A ground-state bootstrap for a spin-½ chain of period two with XXZ, ZYY, XZX and Z terms

Each cell n ∈ ℤ has two spins ½, with Pauli matrices (Xₙ, Yₙ, Zₙ) and (X′ₙ, Y′ₙ, Z′ₙ), and

H = Σₙ [−X′ₙXₙ₊₁Z′ₙ₊₁ − 1.5 Z′ₙYₙ₊₁Y′ₙ₊₁ + 0.25 XₙZ′ₙXₙ₊₁ + Z′ₙ].

Without a trial state, bound ⟨X′ₙXₙ₊₁Z′ₙ₊₁⟩ and the energy per cell, e, in every translation-invariant ground state.

Bounds are rounded outwards (lower ones down, upper ones up). Widths and percentages come from the printed bounds.

A ground state is stationary and no local operator A can lower its energy, so ⟨[H, A]⟩ = 0 and ⟨A†[H, A]⟩ ≥ 0. For example,

[H, Xₙ] = 2i(1.5Z′ₙ₋₁ZₙY′ₙ),
[H, Zₙ] = 2i(−0.25Xₙ₋₁Z′ₙ₋₁Yₙ + X′ₙ₋₁YₙZ′ₙ − 1.5Z′ₙ₋₁XₙY′ₙ − 0.25YₙZ′ₙXₙ₊₁),
[H, X′ₙ] = 2i(Y′ₙ − X′ₙ₋₁XₙY′ₙ + 1.5Z′ₙ₋₁YₙZ′ₙ + 0.25XₙY′ₙXₙ₊₁ − 1.5Y′ₙYₙ₊₁Y′ₙ₊₁),
[H, Z′ₙ] = 2i(−1.5Z′ₙ₋₁YₙX′ₙ + Y′ₙXₙ₊₁Z′ₙ₊₁).

A semidefinite program over locally translation-invariant density matrices on five spins (ordered 1, 1′, 2, …) gives only ⟨X′ₙXₙ₊₁Z′ₙ₊₁⟩ ≥ −1. Each line adds one equation, or the real part of one inequality, rescaled and with its strings translated to the origin. It was picked for its gain and brevity, from up to 12 violated ones tried at that step. Its value at the previous optimum and the program's new bound follow. Any last steps that gained almost nothing are left out.
- A = Z₁Z′₁: ⟨X₁Z′₁X₂ − 4X′₁X₂Z′₂⟩ ≤ 0 (was 4.00), and now ⟨X′ₙXₙ₊₁Z′ₙ₊₁⟩ ≥ −0.243.
- A = Z′₁ − 2X′₁X₂ + 2iY′₁X₂: ⟨8Z′₁ + X₁X′₁ − 12X′₁X₂ + 4X₁X₂ − 4Z′₁Z′₂ + 4X₁Z′₁X₂ − 26X′₁X₂Z′₂ − 15Z′₁Y₂Y′₂ − 4X′₁X₂X′₂X₃⟩ ≤ −16 (was 2.43), and now ⟨X′ₙXₙ₊₁Z′ₙ₊₁⟩ ≥ −0.211.
- A = Y′₁X₂: ⟨X₁X′₁ + 4X′₁X₂ + 4Z′₁Z′₂ − 4X′₁X₂X′₂X₃⟩ = 0 (was 3.84), and now ⟨X′ₙXₙ₊₁Z′ₙ₊₁⟩ ≥ −0.181.
- A = X₁Z′₁: ⟨X′₁X₂Z′₂⟩ ≥ 0 (was −0.18), and now ⟨X′ₙXₙ₊₁Z′ₙ₊₁⟩ ≥ −0.001.

Starting afresh from ⟨X′ₙXₙ₊₁Z′ₙ₊₁⟩ ≤ 1:
- A = 2Z₁X′₁ − iZ₁Y′₁: ⟨20Z′₁ − 24Y₁Y′₁ + 5X₁Z′₁X₂ − 4X′₁X₂Z′₂ − 36Z′₁Y₂Y′₂ + 4X₁Z′₁X₂Z′₂⟩ ≤ −16 (was −4.00), and now ⟨X′ₙXₙ₊₁Z′ₙ₊₁⟩ ≤ 0.971.

Starting afresh from e ≤ 2.156:
- A = X₁X′₁ − 2iX₁Y′₁: ⟨20Z′₁ − 24Y₁Y′₁ − 16X′₁X₂ + 4X₁X₂ + 5X₁Z′₁X₂ − 36X′₁X₂Z′₂ − 54Z′₁Y₂Y′₂⟩ ≤ −16 (was 82.43), and now e ≤ 0.387.
- A = 2X′₁Z₂ − 2iY′₁Z₂ − iZ′₁Y₂: ⟨16Z′₁ − X₁X′₁ − 12X′₁X₂ + 4Z′₁Z′₂ + 5X₁Z′₁X₂ − 24X′₁X₂Z′₂ − 15Z′₁Y₂Y′₂ + 2X′₁Z′₂X₃ − 4X′₁X₂X′₂X₃ + 4Z′₁X₂Z′₂X₃⟩ ≤ −16 (was 5.75), and now e ≤ 0.209.
- A = 2Z₁X′₁ − iZ₁Y′₁: ⟨20Z′₁ − 24Y₁Y′₁ + 5X₁Z′₁X₂ − 4X′₁X₂Z′₂ − 36Z′₁Y₂Y′₂ + 4X₁Z′₁X₂Z′₂⟩ ≤ −16 (was 8.50), and now e ≤ −0.064.

The state may be averaged over complex conjugation and over the Pauli strings that commute with H, which settles many equations. With the remaining ones that fit the window (for single strings A within it), and the inequalities of all A on k adjacent spins, the bounds are as follows. Widths are those of e, relative to the estimate |e| ≈ 2.00566 from the trial state below.

spins | k | equations | ⟨X′ₙXₙ₊₁Z′ₙ₊₁⟩ | e | width / |e| | time
4 | 1 | 2 | −0.414 to 1 | −2.194 to 0.234 | 121% | 0.1 s
5 | 2 | 13 | −0.001 to 0.962 | −2.1387 to −0.475 | 83% | 0.5 s
6 | 3 | 56 | 0.249 to 0.494 | −2.012 to −1.647 | 18% | 11 s

A matrix-product state of bond dimension 32 has ⟨X′ₙXₙ₊₁Z′ₙ₊₁⟩ = 0.3580 and proves e ≤ −2.00566. On five spins:

conditions | ⟨X′ₙXₙ₊₁Z′ₙ₊₁⟩
equations only | −1 to 1
equations, k = 1 | −0.377 to 1
equations, k = 2 | −0.001 to 0.962
e ≤ −2.00566 only | 0.095 to 0.749
equations, k = 2, e ≤ −2.00566 | 0.179 to 0.692

The interval from commutators, of width 0.963, is 1.5 times wider than the one from the trial energy, of width 0.654. On five spins positivity alone gives e ≥ −2.1556, and commutators raise that to −2.1387, closing about 11% of its gap to −2.00566. Without a trial state, the best bounds are 0.249 ≤ ⟨X′ₙXₙ₊₁Z′ₙ₊₁⟩ ≤ 0.494 and −2.012 ≤ e ≤ −1.647. They come from the first table's row for six spins. The programs' certificates are not printed.